Local energies for atoms coupled to cavities on two triangles that share a side

The bonds ⟨ij⟩ are 1–2, 1–3, 2–3, 2–4, 3–4. N bosonic excitations hop by −Σ t(bᵢ†bⱼ + bⱼ†bᵢ). On sites 1 and 4 a two-level atom holds at most one, at energy δ, and elsewhere a cavity holds any number, at energy 0. Enclose the lowest eigenvalue E₀ for
  (a) N = 3; t = 2; δ = −3
  (b) N = 3; t = 3; δ = −2

Bounds are rounded outwards (lower ones down, upper ones up). Percentages come from the rounded numbers as printed.

(a) Use the symmetric wavefunction ψ of the N positions, labelled by the sites' occupations. A hop from a site with n bosons then carries a factor n. No off-diagonal element is positive, so by Perron–Frobenius some ground state is nonnegative and has every symmetry. Up to the site permutations (1 4) and (2 3), the amplitudes (with their weights) are ψ₁ on 1200 (12), ψ₂ on 1110 (12), ψ₃ on 1101 (12), ψ₄ on 0300 (2), ψ₅ on 0210 (6). The weight w counts the configurations that share an amplitude, times N!/Π nᵢ!. H is symmetric for the squared norm Σ wψ², and ⟨H⟩ = Σ wψ(Hψ)/Σ wψ². On the amplitudes, H acts as
  (Hψ)₁ = −3ψ₁ − 4ψ₂ − 4ψ₃ − 2ψ₄ − 2ψ₅
  (Hψ)₂ = −4ψ₁ − 3ψ₂ − 4ψ₃ − 4ψ₅
  (Hψ)₃ = −4ψ₁ − 4ψ₂ − 8ψ₃
  (Hψ)₄ = −12ψ₁ − 6ψ₅
  (Hψ)₅ = −4ψ₁ − 8ψ₂ − 2ψ₄ − 4ψ₅
The row sums are −15, −15, −16, −18, −18, so E₀ ≥ −18 (Gershgorin).

For any positive ψ, the lowest level is a weighted average of the entry-by-entry ratios Hψ/ψ, as the overlap of ψ with that nonnegative ground state shows. So the least ratio is a lower bound (Barta), while ⟨H⟩ is an upper bound. ψ = (4, 4, 4, 5, 5) gives Hψ = (−64, −64, −64, −78, −78), with ratios −16, −16, −16, −15.6, −15.6. The least gives E₀ ≥ −16, and ⟨H⟩ = (−3072 − 3072 − 3072 − 780 − 2340)/(192 + 192 + 192 + 50 + 150) = −1542/97 ≤ −15.8969.

ψ = (71, 71, 72, 86, 86) gives Hψ = (−1129, −1129, −1144, −1368, −1368), with ratios of about −15.90, −15.90, −15.89, −15.91, −15.91. The least gives E₀ ≥ −684/43 ≥ −15.9070, and ⟨H⟩ = (−961908 − 961908 − 988416 − 235296 − 705888)/(60492 + 60492 + 62208 + 14792 + 44376) ≤ −15.8995.

Hence −15.9070 ≤ E₀ ≤ −15.8995, a gap of 0.076% of the trial energy's depth below the best unsymmetrized configuration (at −6). Numerically (uncertified) E₀ ≈ −15.89956, so the lower bound has over 99% of the slack.

(b) Now
  (Hψ)₁ = −2ψ₁ − 6ψ₂ − 6ψ₃ − 3ψ₄ − 3ψ₅
  (Hψ)₂ = −6ψ₁ − 2ψ₂ − 6ψ₃ − 6ψ₅
  (Hψ)₃ = −6ψ₁ − 6ψ₂ − 7ψ₃
  (Hψ)₄ = −18ψ₁ − 9ψ₅
  (Hψ)₅ = −6ψ₁ − 12ψ₂ − 3ψ₄ − 6ψ₅
The row sums are −20, −20, −19, −27, −27, so E₀ ≥ −27.

ψ = (3, 3, 3, 4, 4) gives Hψ = (−66, −66, −57, −90, −90), with ratios −22, −22, −19, −22.5, −22.5. The least gives E₀ ≥ −45/2 = −22.5, and ⟨H⟩ = (−2376 − 2376 − 2052 − 720 − 2160)/(108 + 108 + 108 + 32 + 96) = −2421/113 ≤ −21.4247.

ψ = (11, 11, 9, 16, 16) gives Hψ = (−238, −238, −195, −342, −342), with ratios of about −21.64, −21.64, −21.67, −21.375, −21.375. The least gives E₀ ≥ −65/3 ≥ −21.6667, and ⟨H⟩ = (−31416 − 31416 − 21060 − 10944 − 32832)/(1452 + 1452 + 972 + 512 + 1536) ≤ −21.5509.

ψ = (23, 23, 19, 33, 33) gives Hψ = (−496, −496, −409, −711, −711), with ratios of about −21.57, −21.57, −21.53, −21.55, −21.55. The least gives E₀ ≥ −496/23 ≥ −21.5653, and ⟨H⟩ = (−136896 − 136896 − 93252 − 46926 − 140778)/(6348 + 6348 + 4332 + 2178 + 6534) ≤ −21.5519.

Hence −21.5653 ≤ E₀ ≤ −21.5519, a gap of 0.076% of the trial energy's depth below the best unsymmetrized configuration (at −4). Numerically E₀ ≈ −21.5520, so the lower bound has over 99% of the slack.